Levels of a power-law potential in two dimensions, bounded by its classical partition function

In the continuum in two dimensions, H = −∇² + V(r) (ħ = 1, mass ½), with V(r) = r^(4/3). Bound the lowest level E for |m| = 0, 1, 2, 3, 4, 8 and 9, from integrals of the Boltzmann factor e^(−tV). Errors, in brackets, are relative to the kinetic energy.

Bounds are rounded outwards (lower ones down, upper ones up). Errors come from the printed numbers, unless stated otherwise.

Dividing out r^|m| makes each of these levels a ground state in D = 2 + 2|m| dimensions. There the classical partition function is Z = cJ/t^(D/2), with J = ∫r^(D−1) e^(−tV) dr and c = 2^(1−D)/Γ(D/2). Golden–Thompson gives e^(−tE) ≤ Z for every t (Symanzik's bound). One can instead bound the kinetic energy by the density's entropy (log-Sobolev), and then use Gibbs' variational principle. That raises the bound to E ≥ (D ln(e/2) − ln Z)/t, which is exact for an oscillator. For comparison, Hardy's inequality gives E ≥ min[V + 0.25(D − 2)²/r²]. From above, ψ = e^(−tV/2) has the energy ⟨V⟩ + 0.25t²⟨V′²⟩, where V′ = 4r^(1/3)/3. Integrals are enclosed in interval arithmetic, and errors are measured from the middle of a validated node count's interval.

For m = 0, D = 2, c = 1/2, J = 3Γ(3/2)/(4t^(3/2)) and 1.8401 < E < 1.8402, with a kinetic energy near 0.736.
- Symanzik, at t = 1.7: J ≈ 0.2999 and ln Z ≈ −2.428, so E ≥ 1.428 (56%).
- Log-Sobolev, at t = 1.4: J ≈ 0.40125, so tE is at least about 0.6137 + 1.9428, and E ≥ 1.826 (1.9%). Numerically, Gibbs' step causes 79% of the unrounded error.
- The trial state, at t = 1.3: ⟨V⟩ ≈ 1.1538 and ⟨V′²⟩ ≈ 1.75938, so E ≤ 1.898 (7.9%).

The log-Sobolev bound in the other sectors:
|m| | c | t | J | ln Z | lower
1 | 1/8 | 1.5 | 0.44444 | −3.7013 | 3.285 (1.2%)
2 | 1/64 | 1.63 | 0.96797 | −5.6572 | 4.600 (0.82%)
3 | 1/768 | 1.7 | 3.7286 | −7.4503 | 5.826 (0.66%)
4 | 1/12288 | 1.8 | 17.0864 | −9.51703 | 6.991 (0.56%)
8 | 1/5284823040 | 2 | 110740 | −17.0115 | 11.267 (0.31%)
9 | 1/190253629440 | 2.04 | 1482600 | −18.8918 | 12.269 (0.27%)

The other two lower bounds, the trial state's upper bound, and the true level with its uncertified kinetic energy:
|m| | Hardy | Symanzik | trial state | E between | ⟨T⟩
1 | 1.96 (102%) | 2.57 (55%) | 3.357 (4.2%) | 3.3010 and 3.3011 | 1.32
2 | 3.41 (65%) | 3.59 (55%) | 4.669 (2.9%) | 4.6151 and 4.6152 | 1.85
3 | 4.72 (48%) | 4.55 (55%) | 5.893 (2.2%) | 5.8415 and 5.8416 | 2.34
4 | 5.94 (38%) | 5.47 (55%) | 7.058 (1.8%) | 7.0066 and 7.0067 | 2.80
8 | 10.34 (21%) | 8.81 (55%) | 11.327 (1.0%) | 11.2809 and 11.2810 | 4.51
9 | 11.36 (19%) | 9.59 (55%) | 12.329 (0.95%) | 12.2823 and 12.2824 | 4.91

Hardy beats Symanzik for |m| = 3, 4, 8 and 9, but never beats log-Sobolev here.